Sums of squares for a spin-½ chain with XIX, XZ and ZZ terms

Each site n ∈ ℤ has a spin ½, with Pauli matrices Xₙ, Yₙ, Zₙ, and

H = Σₙ [XₙXₙ₊₂ + 1.5 XₙZₙ₊₁ + 0.5 ZₙZₙ₊₁].

Bound the ground-state energy per site, e, by writing H as a constant plus squares.

Bounds are rounded outwards (lower ones down, upper ones up). Gaps come from the printed numbers.

Term by term, e ≥ −3. Anticommuting terms do better: (X₁X₃ + 0.5Z₁Z₂ + 1.5X₂Z₃)² = 3.5, so e ≥ −√3.5 ≥ −1.871.

A square A†A has a nonnegative mean, and a Pauli string's lies in [−1, 1]. Write ≃ for equality once summed over translates.
A = 11 + 4X₁Z₂ + Z₁Z₂ + 7X₂Z₃ + 5X₁X₃ has A†A = 212 + 88X₁Z₂ + 22Z₁Z₂ + 154X₂Z₃ + 40Z₂X₃ + 110X₁X₃ ≃ 212 + 242X₁Z₂ + 40Z₁X₂ + 22Z₁Z₂ + 110X₁X₃.
B = 3 − Z₁X₂ + Z₁Z₂ + X₂Z₃ + Z₂Z₃ + 2X₁X₃ has B†B = 17 − 6Z₁X₂ + 6Z₁Z₂ + 6X₂Z₃ + 6Z₂Z₃ + 12X₁X₃ ≃ 17 + 6X₁Z₂ − 6Z₁X₂ + 12Z₁Z₂ + 12X₁X₃.
The summand of H is then ≃ 0.00541 A†A + 0.0317 B†B − 1.68582 + 0.00058 X₁Z₂ − 0.0262 Z₁X₂ + 0.00058 Z₁Z₂ + 0.0245 X₁X₃, so e ≥ −1.68582 − 0.00058 − 0.0262 − 0.00058 − 0.0245 = −1.73768.

A better choice:
C = 12 − iY₃ + 7X₂Z₃ + 2Z₂Z₃ + 5X₃Z₄ + 2Y₁Y₃ + 5X₃X₅ has C†C = 252 − 14X₂X₃ + 168X₂Z₃ − 4Z₂X₃ + 48Z₂Z₃ + 120X₃Z₄ + 10Z₃Z₄ + 50Z₄X₅ + 48Y₁Y₃ + 120X₃X₅ + 10Z₃X₅ ≃ 252 − 14X₁X₂ + 288X₁Z₂ + 46Z₁X₂ + 58Z₁Z₂ + 120X₁X₃ + 48Y₁Y₃ + 10Z₁X₃.
D = 12 + iY₃ + 2X₁Z₂ − 4Z₁X₂ + Z₁Z₂ + 7X₂Z₃ + Z₂Z₃ + 7X₁X₃ − 2Z₁Z₃ has D†D = 269 + 48X₁Z₂ − 16Y₁Y₂ − 124Z₁X₂ + 20Z₁Z₂ + 14X₂X₃ + 184X₂Z₃ + 30Z₂X₃ + 20Z₂Z₃ + 168X₁X₃ − 10X₁Z₃ + 28Y₁Y₃ − 4Z₁X₃ − 102Z₁Z₃ ≃ 269 + 14X₁X₂ + 232X₁Z₂ − 16Y₁Y₂ − 94Z₁X₂ + 40Z₁Z₂ + 168X₁X₃ − 10X₁Z₃ + 28Y₁Y₃ − 4Z₁X₃ − 102Z₁Z₃.
E = 6 − iY₃ + 3X₁Z₂ + 5Z₁X₂ + 3Z₁Z₂ + 3Z₂Z₃ + 3X₁X₃ − 8Y₁Y₃ + 11Z₁Z₃ has E†E = 283 + 36X₁Z₂ + 30Y₁Y₂ + 60Z₁X₂ + 102Z₁Z₂ + 110X₂Z₃ + 12Z₂X₃ + 102Z₂Z₃ + 212X₁X₃ + 24X₁Z₃ − 162Y₁Y₃ − 22Z₁X₃ + 198Z₁Z₃ ≃ 283 + 146X₁Z₂ + 30Y₁Y₂ + 72Z₁X₂ + 204Z₁Z₂ + 212X₁X₃ + 24X₁Z₃ − 162Y₁Y₃ − 22Z₁X₃ + 198Z₁Z₃.
The summand of H is then ≃ 0.00276 C†C + 0.00228 D†D + 0.00121 E†E − 1.65127 + 0.00672 X₁X₂ − 0.0005 X₁Z₂ + 0.00018 Y₁Y₂ + 0.00024 Z₁X₂ + 0.00188 Z₁Z₂ + 0.02924 X₁X₃ − 0.00624 X₁Z₃ − 0.0003 Y₁Y₃ + 0.00814 Z₁X₃ − 0.00702 Z₁Z₃, so e ≥ −1.71173, after subtracting the sizes of the leftover strings.

Matrix-product states of bond dimension χ give e ≤ −1.485 (χ = 2), −1.494 (χ = 4), −1.498 (χ = 8) and −1.501 (χ = 16 to 32). From its unrounded means, the best has ⟨C†C⟩ = 30.7, ⟨D†D⟩ = 19.1 and ⟨E†E⟩ = 32. With their weights these contribute 0.085 + 0.044 + 0.039 = 0.168 to its excess of about 0.211 over −1.71173, and the leftover strings the rest. The best product state found has −1.4014, which puts the correlation energy at about 0.0996. Gaps to −1.501 below are fractions of that.

A semidefinite program finds the best squares built from all strings, of limited length, in a window of sites, with leftover terms of H bounded by their size:

most factors | most sites spanned | window | strings | e ≥ | gap | time
1 | 1 | 4 | 13 | −2.523 | 10× | 0.02 s
1 | 1 | 12 | 37 | −2.523 | 10× | 0.03 s
2 | 2 | 4 | 40 | −1.687 | 187% | 0.03 s
2 | 2 | 10 | 112 | −1.600 | 99% | 0.1 s
2 | 3 | 6 | 100 | −1.594 | 93% | 0.1 s
3 | 3 | 4 | 112 | −1.687 | 187% | 0.07 s
3 | 3 | 6 | 208 | −1.568 | 67% | 0.7 s
2 | 3 | 10 | 184 | −1.570 | 69% | 0.9 s
3 | 3 | 8 | 304 | −1.543 | 42% | 3 s
3 | 4 | 6 | 397 | −1.566 | 65% | 4 s

So −1.543 ≤ e ≤ −1.501. The lower bound comes from the row (3, 3, 8), by a separate certificate that is not printed.

uncertified mean | best row's optimum | trial state
XₙXₙ₊₂ | −0.648 | −0.640
XₙZₙ₊₁ | −0.580 | −0.556
ZₙZₙ₊₁ | −0.049 | −0.053
XₙXₙ₊₁ | −0.040 | −0.041
YₙYₙ₊₁ | −0.219 | −0.192
ZₙXₙ₊₁ | 0.571 | 0.543
XₙZₙ₊₂ | 0.076 | 0.074
YₙYₙ₊₂ | −0.168 | −0.127
ZₙXₙ₊₂ | −0.066 | −0.063